Two coupled potential curves

(a) A particle on the line with two internal states has H = −d²/dx² + [[V₁, C], [C, V₂]] (ħ²/2m = 1), with V₁ = x² + x, V₂ = 4x² − x + 4 and C = 2x. Enclose its lowest energy E₀.
(b) As in (a), with V₂ = 4x² − 2x + 4.
(c) As in (a), with V₂ = 4x² − 6x + 4.

Bounds are rounded outwards (lower ones down, upper ones up). Gaps and percentages come from the rounded numbers as printed.

(a) Each channel obeys −d²/dx² ≥ W′ − W² with a W of its own. So with Uᵢ = Vᵢ + Wᵢ′ − Wᵢ², H ≥ E if U₁ > E and (U₁ − E)(U₂ − E) ≥ C² everywhere.

Take W₁ = W₂ = 4x/5 + 1/2, and E = 1/4. Then
  U₁ − E = 9x²/25 + x/5 + 3/10 = (1/30)(x + 3)² + 49x²/150
  U₂ − E = 84x²/25 − 9x/5 + 43/10
  (U₁ − E)(U₂ − E) − C² = 756x⁴/625 + 3x³/125 − 451x²/250 + 8x/25 + 129/100 = (756/625)(x² + 5x/504 − 5/6)² + (289/4500)(x + 45/17)² + 3721x²/25200
so E₀ ≥ 1/4 = 0.25.

Upper bound. Put exp(−a(x − bᵢ)²/2) in channel i, with overlap exp(−a(b₁ − b₂)²/4). For a = 1, b₁ = −2/3 and b₂ = −1, the channels' energies are 1/2 + 1/2 − 2/9 = 7/9 and 1/2 + 2 + 9 = 23/2, and their coupling is −5e^(−1/36)/3. So E₀ ≤ 221/36 − √((193/36)² + 25e^(−1/18)/9) < 0.539.

So 0.250 ≤ E₀ ≤ 0.539, a gap of 30% of the height above the lower adiabatic curve's minimum (0.973). Numerically (uncertified) E₀ ≈ 0.4853. On the same scale the lower bound misses it by 24%, and the upper by 5.5%.

(b) Take W₁ = W₂ = 3x/4 + 1/2, and E = 1/4. Then
  U₁ − E = 7x²/16 + x/4 + 1/4 = (1/16)(x + 2)² + 3x²/8
  U₂ − E = 55x²/16 − 11x/4 + 17/4
  (U₁ − E)(U₂ − E) − C² = 385x⁴/256 − 11x³/32 − 63x²/32 + 3x/8 + 17/16 = (385/256)(x² − 4x/35 − 2/3)² + (113/6720)(x + 490/113)² + 5071/65088
so E₀ ≥ 1/4 = 0.25.

For a = 1, b₁ = −1/2 and b₂ = −1, the channels' energies are 1/2 + 1/2 − 1/4 = 3/4 and 1/2 + 2 + 10 = 25/2, and their coupling is −3e^(−1/16)/2. So E₀ ≤ 53/8 − √((47/8)² + 9e^(−1/8)/4) < 0.584.

So 0.250 ≤ E₀ ≤ 0.584, a gap of 35% of the height above the lower adiabatic curve's minimum (0.966). Numerically (uncertified) E₀ ≈ 0.5040. On the same scale the lower bound misses it by 26%, and the upper by 8.3%.

(c) Take W₁ = W₂ = x/2, and E = −1/5. Then
  U₁ − E = 3x²/4 + x + 7/10 = (3/4)(x + 2/3)² + 11/30
  U₂ − E = 15x²/4 − 6x + 47/10
  (U₁ − E)(U₂ − E) − C² = 45x⁴/16 − 3x³/4 − 77x²/20 + x/2 + 329/100 = (x − 1)²[(45/16)(x + 13/15)² + 2031/3560] + (36/89)(x + 49/40)²
so E₀ ≥ −1/5 = −0.2.

Take W₁ = 2x/3 + 1/3 and W₂ = x − 1, and E = 1/8. Then
  U₁ − E = 5x²/9 + 5x/9 + 31/72 = (5/9)(x + 1/2)² + 7/24
  U₂ − E = 3x² − 4x + 31/8
  (U₁ − E)(U₂ − E) − C² = 5x⁴/3 − 5x³/9 − 25x²/9 + 31x/72 + 961/576 = (5/3)(x² − x/6 − 7/8)² + (5/54)(x − 3/10)² + 553/1440
so E₀ ≥ 1/8 = 0.125.

For a = 1, b₁ = −1/2 and b₂ = −1, the channels' energies are 1/2 + 1/2 − 1/4 = 3/4 and 1/2 + 2 + 14 = 33/2, and their coupling is −3e^(−1/16)/2. So E₀ ≤ 69/8 − √((63/8)² + 9e^(−1/8)/4) < 0.625.

So 0.125 ≤ E₀ ≤ 0.625, a gap of 55% of the height above the lower adiabatic curve's minimum (0.910). Numerically (uncertified) E₀ ≈ 0.5134. On the same scale the lower bounds −0.200 and 0.125 miss it by 78% and 43%, and the upper by 12%.